Anticommuting sets for a cluster–Ising model on a triangle

Each site has a spin ½ with Pauli matrices X, Y, Z, and a string is a product of these. Enclose the lowest eigenvalue E₀ of
  (a) H = −X₁Z₂Z₃ − 3Z₁X₂Z₃ − Z₁Z₂X₃ + Z₁Z₂ + 2Z₁Z₃ + Z₂Z₃
  (b) H = −4X₁Z₂Z₃ − 2Z₁X₂Z₃ − 2Z₁Z₂X₃ + 2X₁X₂ + 2X₁X₃ + X₂X₃
  (c) H = −X₁Z₂Z₃ − Z₁X₂Z₃ − Z₁Z₂X₃ − 4X₁X₂ − 2X₁X₃ − 2X₂X₃

Bounds are rounded outwards (lower ones down, upper ones up). Percentages come from the rounded numbers as printed.

(a) Giving each term its own lowest eigenvalue, E₀ ≥ −9. These terms anticommute:
  X₁Z₂Z₃ with Z₁Z₂, Z₁Z₃
  Z₁X₂Z₃ with Z₁Z₂, Z₂Z₃
  Z₁Z₂X₃ with Z₁Z₃, Z₂Z₃
A sum Σ aP of mutually anticommuting strings squares to Σ a², so it is at least −√(Σ a²). Splitting the terms into such groups,
  Z₁Z₂ − 3Z₁X₂Z₃ ≥ −√(1 + 9) = −√10
  −Z₁Z₂X₃ + Z₂Z₃ ≥ −√(1 + 1) = −√2
  2Z₁Z₃ − X₁Z₂Z₃ ≥ −√(4 + 1) = −√5
and E₀ ≥ −√2 − √5 − √10 ≥ −6.8126.

Putting a = ⟨P⟩ gives Σ⟨P⟩² ≤ 1 on any such set. These inequalities can be added with weights, even where the sets overlap. The weighted sets
  3 × {Z₁Z₂X₃, Z₁Z₃}
  4 × {Z₁X₂Z₃, Z₁Z₂}
  4 × {Z₁X₂Z₃, Z₂Z₃}
  3 × {X₁Z₂Z₃, Z₁Z₃}
add up to 3⟨X₁Z₂Z₃⟩² + 8⟨Z₁X₂Z₃⟩² + 3⟨Z₁Z₂X₃⟩² + 4⟨Z₁Z₂⟩² + 6⟨Z₁Z₃⟩² + 4⟨Z₂Z₃⟩² ≤ 14. By Cauchy–Schwarz, with each squared coupling divided by its coefficient in that sum,
  ⟨H⟩² ≤ 14·(1/3 + 9/8 + 1/3 + 1/4 + 4/6 + 1/4) = 497/12,
so E₀ ≥ −6.4356.

For an upper bound, take the state (unnormalized, with Z = 1 on ↑):
  2|↑↑↑⟩ + 6|↑↑↓⟩ + 3|↑↓↑⟩ − 6|↑↓↓⟩ + 6|↓↑↑⟩ − 3|↓↑↓⟩ − 6|↓↓↑⟩ − 2|↓↓↓⟩ on sites 1, 2 and 3, with ⟨Z₁Z₂⟩ = ⟨Z₂Z₃⟩ = −1/17, ⟨Z₁Z₃⟩ = −59/85, ⟨X₁Z₂Z₃⟩ = ⟨Z₁Z₂X₃⟩ = 12/17, ⟨Z₁X₂Z₃⟩ = 84/85
This gives ⟨H⟩ = −12/17 − 3·(84/85) − 12/17 − 1/17 + 2·(−59/85) − 1/17 = −100/17 ≤ −5.8823.

Hence −6.4356 ≤ E₀ ≤ −5.8823, a gap of 9.4% of the trial energy's depth below the spectrum's mean (at 0). Numerically (uncertified) E₀ ≈ −5.8854, so the lower bound has over 99% of the slack. In the numerical ground state the sets have Σ⟨P⟩² ≈ 0.98, 0.98, 0.98, 0.98. Equality in the bound would need, among other things, ⟨Z₁Z₂⟩ ≈ −0.54, ⟨Z₂Z₃⟩ ≈ −0.54 and ⟨Z₁Z₃⟩ ≈ −0.73, where that state has −0.06, −0.06 and −0.66.

(b) Term by term, E₀ ≥ −13. These terms anticommute:
  X₁Z₂Z₃ with X₁X₂, X₁X₃
  Z₁X₂Z₃ with X₁X₂, X₂X₃
  Z₁Z₂X₃ with X₁X₃, X₂X₃
Grouping the terms,
  2X₁X₂ − 2Z₁X₂Z₃ ≥ −√(4 + 4) = −2√2
  2X₁X₃ − 4X₁Z₂Z₃ ≥ −√(4 + 16) = −2√5
  X₂X₃ − 2Z₁Z₂X₃ ≥ −√(1 + 4) = −√5
and E₀ ≥ −2√2 − 3√5 ≥ −9.5367.

The weighted sets
  5 × {Z₁Z₂X₃, X₁X₃}
  1 × {Z₁X₂Z₃, X₁X₂}
  4 × {Z₁X₂Z₃, X₂X₃}
  7 × {X₁Z₂Z₃, X₁X₂}
  3 × {X₁Z₂Z₃, X₁X₃}
add up to 10⟨X₁Z₂Z₃⟩² + 5⟨Z₁X₂Z₃⟩² + 5⟨Z₁Z₂X₃⟩² + 8⟨X₁X₂⟩² + 8⟨X₁X₃⟩² + 4⟨X₂X₃⟩² ≤ 20. By Cauchy–Schwarz,
  ⟨H⟩² ≤ 20·(16/10 + 4/5 + 4/5 + 4/8 + 4/8 + 1/4) = 89,
so E₀ ≥ −√89 ≥ −9.4340.

For an upper bound, take the state:
  7|↑↑↑⟩ + 5|↑↑↓⟩ + 5|↑↓↑⟩ − 4|↑↓↓⟩ + 4|↓↑↑⟩ − 5|↓↑↓⟩ − 5|↓↓↑⟩ − 7|↓↓↓⟩ on sites 1, 2 and 3, with ⟨X₁X₂⟩ = ⟨X₁X₃⟩ = −6/23, ⟨X₂X₃⟩ = −6/115, ⟨X₁Z₂Z₃⟩ = 106/115, ⟨Z₁X₂Z₃⟩ = ⟨Z₁Z₂X₃⟩ = 22/23
This gives ⟨H⟩ = −4·(106/115) − 2·(22/23) − 2·(22/23) + 2·(−6/23) + 2·(−6/23) − 6/115 = −198/23 ≤ −8.6086.

Hence −9.4340 ≤ E₀ ≤ −8.6086, a gap of 9.6% of the trial energy's depth below the spectrum's mean (at 0). Numerically E₀ ≈ −8.6090, so the lower bound has over 99% of the slack. In the ground state the sets have Σ⟨P⟩² ≈ 0.98, 0.98, 0.92, 0.92, 0.92. Equality in the bound would need, among other things, ⟨X₁X₂⟩ ≈ −0.53, ⟨X₁X₃⟩ ≈ −0.53 and ⟨X₂X₃⟩ ≈ −0.53, where that state has −0.25, −0.25 and −0.06.

(c) Term by term, E₀ ≥ −11. Grouping the terms,
  −4X₁X₂ − Z₁X₂Z₃ ≥ −√(16 + 1) = −√17
  −2X₁X₃ − X₁Z₂Z₃ ≥ −√(4 + 1) = −√5
  −2X₂X₃ − Z₁Z₂X₃ ≥ −√(4 + 1) = −√5
and E₀ ≥ −2√5 − √17 ≥ −8.5953.

The weighted sets
  3 × {Z₁Z₂X₃, X₁X₃}
  1 × {Z₁Z₂X₃, X₂X₃}
  2 × {Z₁X₂Z₃, X₁X₂}
  2 × {Z₁X₂Z₃, X₂X₃}
  4 × {X₁Z₂Z₃, X₁X₂}
add up to 4⟨X₁Z₂Z₃⟩² + 4⟨Z₁X₂Z₃⟩² + 4⟨Z₁Z₂X₃⟩² + 6⟨X₁X₂⟩² + 3⟨X₁X₃⟩² + 3⟨X₂X₃⟩² ≤ 12. By Cauchy–Schwarz,
  ⟨H⟩² ≤ 12·(1/4 + 1/4 + 1/4 + 16/6 + 4/3 + 4/3) = 73,
so E₀ ≥ −√73 ≥ −8.5441.

For an upper bound, take the state:
  2|↑↑↑⟩ − 3|↑↑↓⟩ − 3|↑↓↑⟩ + 3|↑↓↓⟩ − 3|↓↑↑⟩ + 3|↓↑↓⟩ + 3|↓↓↑⟩ − 2|↓↓↓⟩ on sites 1, 2 and 3, with ⟨X₁X₂⟩ = ⟨X₁X₃⟩ = ⟨X₂X₃⟩ = 30/31, ⟨X₁Z₂Z₃⟩ = ⟨Z₁X₂Z₃⟩ = ⟨Z₁Z₂X₃⟩ = 6/31
This gives ⟨H⟩ = −6/31 − 6/31 − 6/31 − 4·(30/31) − 2·(30/31) − 2·(30/31) = −258/31 ≤ −8.3225.

Hence −8.5441 ≤ E₀ ≤ −8.3225, a gap of 2.7% of the trial energy's depth below the spectrum's mean (at 0). Numerically E₀ ≈ −8.3456, so the lower bound has 90% of the slack. In the ground state the sets have Σ⟨P⟩² ≈ 0.97, 0.97, 0.97, 0.93, 0.97. Equality in the bound would need, among other things, ⟨X₁Z₂Z₃⟩ ≈ 0.35, ⟨Z₁X₂Z₃⟩ ≈ 0.35 and ⟨Z₁Z₂X₃⟩ ≈ 0.35, where that state has 0.22, 0.22 and 0.30.